A wire network of six cells at flux 3/8 per square

· 1 · 2 · ·
· 1 1 3 1 ·
· 1 1 1 1 1
4 5 5 · 6 ·

Equal digits mark the unit squares of one cell, and thin wires follow the cells' outlines. With f = 3/8 flux quanta per square, bound the lowest eigenvalue λ of (−i d/ds − a)², where a is the vector potential along a wire and junctions are Kirchhoff. In a superconductor, λ sets the Little–Parks shift of Tc.

Bounds are rounded outwards (lower ones down, upper ones up). Percentages come from the printed bounds.

From the picture's lower left corner, the junctions are at A(3, 3), B(4, 3), C(1, 1), D(3, 1), E(4, 1), F(5, 1), G(1, 0). A ring of length P whose flux is δ from an integer costs at least (2πδ/P)². Share out each wire's kinetic energy among rings:

cells enclosed | wires | P | flux | level | share | share×level ≥
2 | AB AB′ | 4 | 3/8 | 9π²/256 | 1/4 | 0.0867
3 | AB AB′′ | 4 | 3/8 | 9π²/256 | 1/4 | 0.0867
4 | CG CG′ | 4 | 3/8 | 9π²/256 | 1/4 | 0.0867
5 | CD CG DG | 6 | 3/4 | π²/144 | 1/4 | 0.0171
6 | EF EF′ | 4 | 3/8 | 9π²/256 | 1/4 | 0.0867
1, 3, 5 | AB AC BF CG DE DG EF | 18 | 9/2 | π²/324 | 1/2 | 0.0152
1, 2, 3, 6 | AB′ AC BF CD DE EF′ | 20 | 9/2 | π²/400 | 1/2 | 0.0123

No wire's shares may exceed 1 in all, and each wire collects share×level from every ring through it. The phase θ is for later.

wire | cells beside it | ℓ | θ = 2πf∫x dy | share used | cost per probability
AB | 2, 3 | 1 | 0 | 1 | 0.0867 + 0.0867 + 0.0152 = 0.1886
AB′ | 2 | 3 | −3π/4 | 3/4 | 0.0867 + 0.0123 = 0.0990
AB′′ | 1, 3 | 3 | 3π/4 | 1/4 | 0.0867
AC | 1 | 6 | −3π/4 | 1 | 0.0152 + 0.0123 = 0.0275
BF | 1 | 5 | −33π/4 | 1 | 0.0152 + 0.0123 = 0.0275
CD | 1, 5 | 2 | 0 | 3/4 | 0.0171 + 0.0123 = 0.0294
CG | 4, 5 | 1 | −3π/4 | 1 | 0.0867 + 0.0171 + 0.0152 = 0.1190
CG′ | 4 | 3 | 0 | 1/4 | 0.0867
DE | 1 | 1 | 0 | 1 | 0.0152 + 0.0123 = 0.0275
DG | 5 | 3 | −9π/4 | 3/4 | 0.0171 + 0.0152 = 0.0323
EF | 1, 6 | 1 | 0 | 3/4 | 0.0867 + 0.0152 = 0.1019
EF′ | 6 | 3 | 3π/4 | 3/4 | 0.0867 + 0.0123 = 0.0990

The cheapest wire bounds the whole, so λ ≥ 0.0275, set by AC, BF and DE. From above, London's trial state has constant modulus. If its phase winds (4, 0, 0, 0, 1, 0) times around the cells, its loop currents 2πj obey Kirchhoff's equations, with lengths as resistances and winding − flux as the source:

18j₁ − 3j₃ − 2j₅ − j₆ = 4 − 27/8
4j₂ − j₃ = −3/8
−3j₁ − j₂ + 4j₃ = −3/8
4j₄ − j₅ = −3/8
−2j₁ − j₄ + 6j₅ = 1 − 3/4
−j₁ + 4j₆ = −3/8

Thus j ≈ (0.01437, −0.12213, −0.11350, −0.08571, 0.03217, −0.09016), and Σj×(right side) ≈ 0.1713. Times 4π², over the total length 32, this gives λ ≤ 0.2114. The windings (3, 0, 1, 0, 1, 0) give the next-lowest value, 0.2283.

Solving on each wire gives an exact count. The levels below k² number Σ⌊kℓ/π⌋ plus the negative pivots of the Hermitian matrix with diagonal Σ cot kℓ and off-diagonals −Σexp(iθ)/sin kℓ.

Here every kℓ is below π, so only the pivots count.

k | pivots, A to G | count
0.3607 | 3.04, 2.98, 3.09, 3.58, 3.59, 1.22, 0.0047 | 0
0.3608 | 3.04, 2.98, 3.08, 3.57, 3.59, 1.22, −0.0022 | 1

The count gives 0.130104 ≤ λ ≤ 0.130177. The rings reach 21% of that upper bound, and London's exceeds it by 62%.

The three methods at this and other fields:

flux f | rings' bound, best shares | λ | London's bound | windings
1/12 | 0.00659 | 0.0173 to 0.0174 | 0.0181 | (1, 0, 0, 0, 0, 0)
1/6 | 0.0263 | 0.0621 to 0.0622 | 0.0724 | (2, 0, 0, 0, 0, 0)
1/4 | 0.0352 | 0.114 to 0.115 | 0.146 | (2, 0, 0, 0, 1, 0)
1/3 | 0.0163 | 0.127 to 0.128 | 0.183 | (3, 0, 0, 0, 1, 0)
3/8 | 0.0284 | 0.130104 to 0.130177 | 0.212 | (4, 0, 0, 0, 1, 0)
5/12 | 0.0197 | 0.134 to 0.135 | 0.238 | (4, 1, 0, 0, 1, 0)
1/2 | 0.0295 | 0.139 to 0.140 | 0.282 | (4, 0, 1, 1, 1, 1)